Weighted clusters for the spin-1 Heisenberg model on the hyperhoneycomb lattice, J = (1, 1)

Spins 1 sit on the infinite hyperhoneycomb lattice (the three-coordinated net (10,3)-b). Its 3D cell has four sites (A1 to A4), and A2(0,1,0) is A2 shifted by (0,1,0) cells. Each cell's six bonds form two symmetry classes:
class 1, J₁ = 1: A1–A4, A2–A3 (making dimers)
class 2, J₂ = 1: A1–A2, A1–A2(0,1,0), A3–A4(0,0,−1), A3–A4(1,0,−1) (making chains)
H = Σ J Sᵢ·Sⱼ counts each bond once, with ħ = 1. Bound the ground-state energy per site, e.

Bounds are rounded outwards (lower ones down, upper ones up), and a tiny safety margin can shift even round values. Unless stated otherwise, gaps and percentages come from the printed numbers.

Let c₁, c₂ be the means of ⟨S·S⟩ over each class. Then e = 0.5 c₁ + c₂. Adding angular momenta shows c₁ + 2c₂ ≥ −4 on a three-arm star (A1, A2, A4, A2(0,1,0)). Multiplying by 0.5 gives e ≥ −2.0000.

Any state bounds e from above. These repeat a unit along the given cell vectors, perhaps with commuting or disjoint gates on top, so that interval arithmetic can evaluate them on the infinite lattice.
optimized unit | repeated by | e ≤
four unentangled spins | (1,0,0) (0,1,0) (0,0,1) | −1.5 + 10⁻⁶
four spins with 6 commuting gates exp(−iθSᶻSᶻ), one a bond, in local axes | (1,0,0) (0,1,0) (0,0,1) | −1.7696
two 10-site and one 4-site cluster | (2,1,−1) (1,0,1) (0,2,0) | −1.6971
two 10-site and one 4-site cluster joined by two 3-site and nine 2-site gates | (2,1,−1) (1,0,1) (0,2,0) | −1.8040

For Anderson's cluster bound, spread one cell's total couplings, 2 for c₁ and 4 for c₂, over the matching terms in a cluster, to make an operator W. Averaged over its symmetry copies, ⟨W⟩ = 4e in the ground state, so e ≥ λ/4 for its lowest eigenvalue λ. The weights can be tuned, and other terms added with weights that cancel over equivalent places, since neither changes that average. These are six of 27 clusters tried with tuned weights, each the best trade-off of bound and simplicity in its size range, except V, picked as a weaker contrast:
I, A1 with its three neighbours: A1, A4, A2, A2(0,1,0)
II, a class-2 bond with three of its four neighbours: A1, A2, A3, A4, A1(0,−1,0)
III, A1 with two of its three neighbours and four further sites: A1, A2, A2(0,1,0), A3, A3(0,1,0), A1(0,1,0), A1(0,−1,0)
IV, A1 with its three neighbours and four further sites: A1, A4, A2, A2(0,1,0), A3, A3(0,1,0), A1(0,1,0), A1(0,−1,0)
V, a class-2 bond with two of its four neighbours and four further sites: A1, A2, A1(0,−1,0), A2(0,1,0), A1(0,1,0), A2(0,−1,0), A3(0,−1,0), A4(0,1,0)
VI, A1 with its three neighbours and six further sites: A1, A4, A2, A2(0,1,0), A3, A3(0,1,0), A3(0,0,1), A3(−1,0,1), A1(0,1,0), A1(0,−1,0)

The table has certified lower bounds on e, with the number of free weights in brackets. The gap is from a row's best bound to the best trial state's energy, relative to that energy's magnitude, 1.8040.
cluster | sites | bonds by class | equal weights | tuned weights | added pair terms | added four-site terms | gap | seconds
I | 4 | 1+2 | −2.0001 | none free | none free | none free | 11% | <0.1
II | 5 | 2+2 | −2.0662 | −2.0001 (2) | −2.0001 (8) | −2.0001 (9) | 11% | 0.1
III | 7 | 2+4 | −1.9724 | −1.9660 (1) | −1.9285 (6) | −1.9284 (7) | 6.9% | 0.3
IV | 8 | 3+4 | −1.9722 | −1.9396 (2) | −1.9259 (12) | −1.9257 (30) | 6.7% | 2
V | 8 | 2+5 | −2.1942 | −2.1744 (2) | −2.1654 (8) | −2.1648 (14) | 20% | 1
VI | 10 | 3+6 | −1.9509 | −1.9054 (3) | −1.8805 (18) | not run | 4.2% | 14
On VI, tuned weights close 31% of the gap from −1.9509 and added pair terms 17%. The 7 sites of III beat the 8 of V by 0.2364.

Number the sites of VI from 1 to 10. Each row's terms share its weight evenly.
for | terms | equal weight | mean in a ground state of that W | tuned weight
c₁ | 1–2 | 2/3 | −1.120 | 1.2
c₁ | 3–5, 4–6 | 4/3 | −1.391 | 0.8
c₂ | 1–3, 1–4 | 4/3 | −1.120 | 2.3
c₂ | 2–7, 2–8 | 4/3 | −1.391 | 0.9
c₂ | 3–10, 4–9 | 4/3 | −1.391 | 0.8
Equal weights let c₂ be −1.391 on 2–7 but −1.120 on the equivalent 1–3. Tuning gives these two terms the weights 0.45 and 1.2, and both means become −1.270 in a mixture of the tuned W's lowest states. For total Sᶻ = 2, 3, 4, 5, 6, W's lowest levels are −7.6220, −7.6220, −7.6220, −6.6236, −5.4546, and no other sector goes below the least of them. With these rounded weights, interval Cholesky factorization proves W ≥ −7.6220, so e ≥ −1.9055. The table's −1.9054 comes from a separate certificate, with the weights tuned to seven decimals.

That optimum still tells apart operators that the lattice makes equivalent. Added terms equalize the sets (a), (b) and (c) in turn, each the best of up to four tried, using eight of the 15 further free weights.
set | added terms | mean just before its turn | weight
(a) | S·S on 1–5, 1–6 | 0.854 | −0.157
(a) | S·S on 1–7, 1–8 | 0.854 | −0.133
(a) | S·S on 2–3, 2–4 | 0.865 | −0.262
(a) | S·S on 5–10, 6–9 | 1.000 | 0.552
(b) | S·S on 1–9, 1–10 | 0.853 | −0.166
(b) | S·S on 3–4 | 0.852 | −0.119
(b) | S·S on 7–8 | 1.000 | 0.285
(c) | (S·S)² on 1–5, 1–6 | 1.007 | 0.095
(c) | (S·S)² on 1–7, 1–8 | 1.007 | −0.033
(c) | (S·S)² on 2–3, 2–4 | 1.007 | 0.164
(c) | (S·S)² on 5–10, 6–9 | 1.000 | −0.226
The five earlier weights are now 1.034, 0.966, 2.041, 0.991, 0.968. With this rounding, W ≥ −7.5239, so e ≥ −1.8810, a gain of 0.0245. With unrounded weights, the three steps bring 66%, 32% and 2% of the gain. The table's −1.8805 comes from a separate certificate, with all 18 free weights tuned to seven decimals.

The best lower bound is the table's entry for VI with added pair terms, whose certificate isn't printed. So −1.8805 ≤ e ≤ −1.8040, which is 0.3040 to 0.3805 below the unentangled state's −1.5. Quantum Monte Carlo on 1024 sites at temperature 1/20 gives an uncertified −1.8225 ± 0.0004, 76% of the way from the lower bound to the upper.
uncertified mean | optimum of cluster VI | best trial state | difference × coefficient in e
c₁ | −1.2536 | −1.1764 | 0.0386
c₂ | −1.2537 | −1.2159 | 0.0378
The last column adds up to 0.0764, which differs from cluster VI's gap of 0.0765 owing to rounding.

Retuning cluster IV, without added terms, at other values of J₂ gives these bounds, beside its uncertified means:
J₂ | e ≥ | c₁ | c₂
0.25 | −1.0918 | −1.82 | −0.73
0.5 | −1.3307 | −1.56 | −1.10
0.75 | −1.6242 | −1.41 | −1.23
1.25 | −2.2668 | −1.22 | −1.33
1.5 | −2.6013 | −1.16 | −1.35
2 | −3.2835 | −1.06 | −1.38
Used as a trial state at another J₂, the original ground state has energy e + (c₂)(J₂ − 1), which can't be below that row's bound. Since e ≤ −1.8040, J₂ = 2 gives c₂ ≥ (−3.2835 + 1.8040)/1 ≥ −1.480 and J₂ = 0.25 gives c₂ ≤ (−1.0918 + 1.8040)/(−0.75) ≤ −0.949.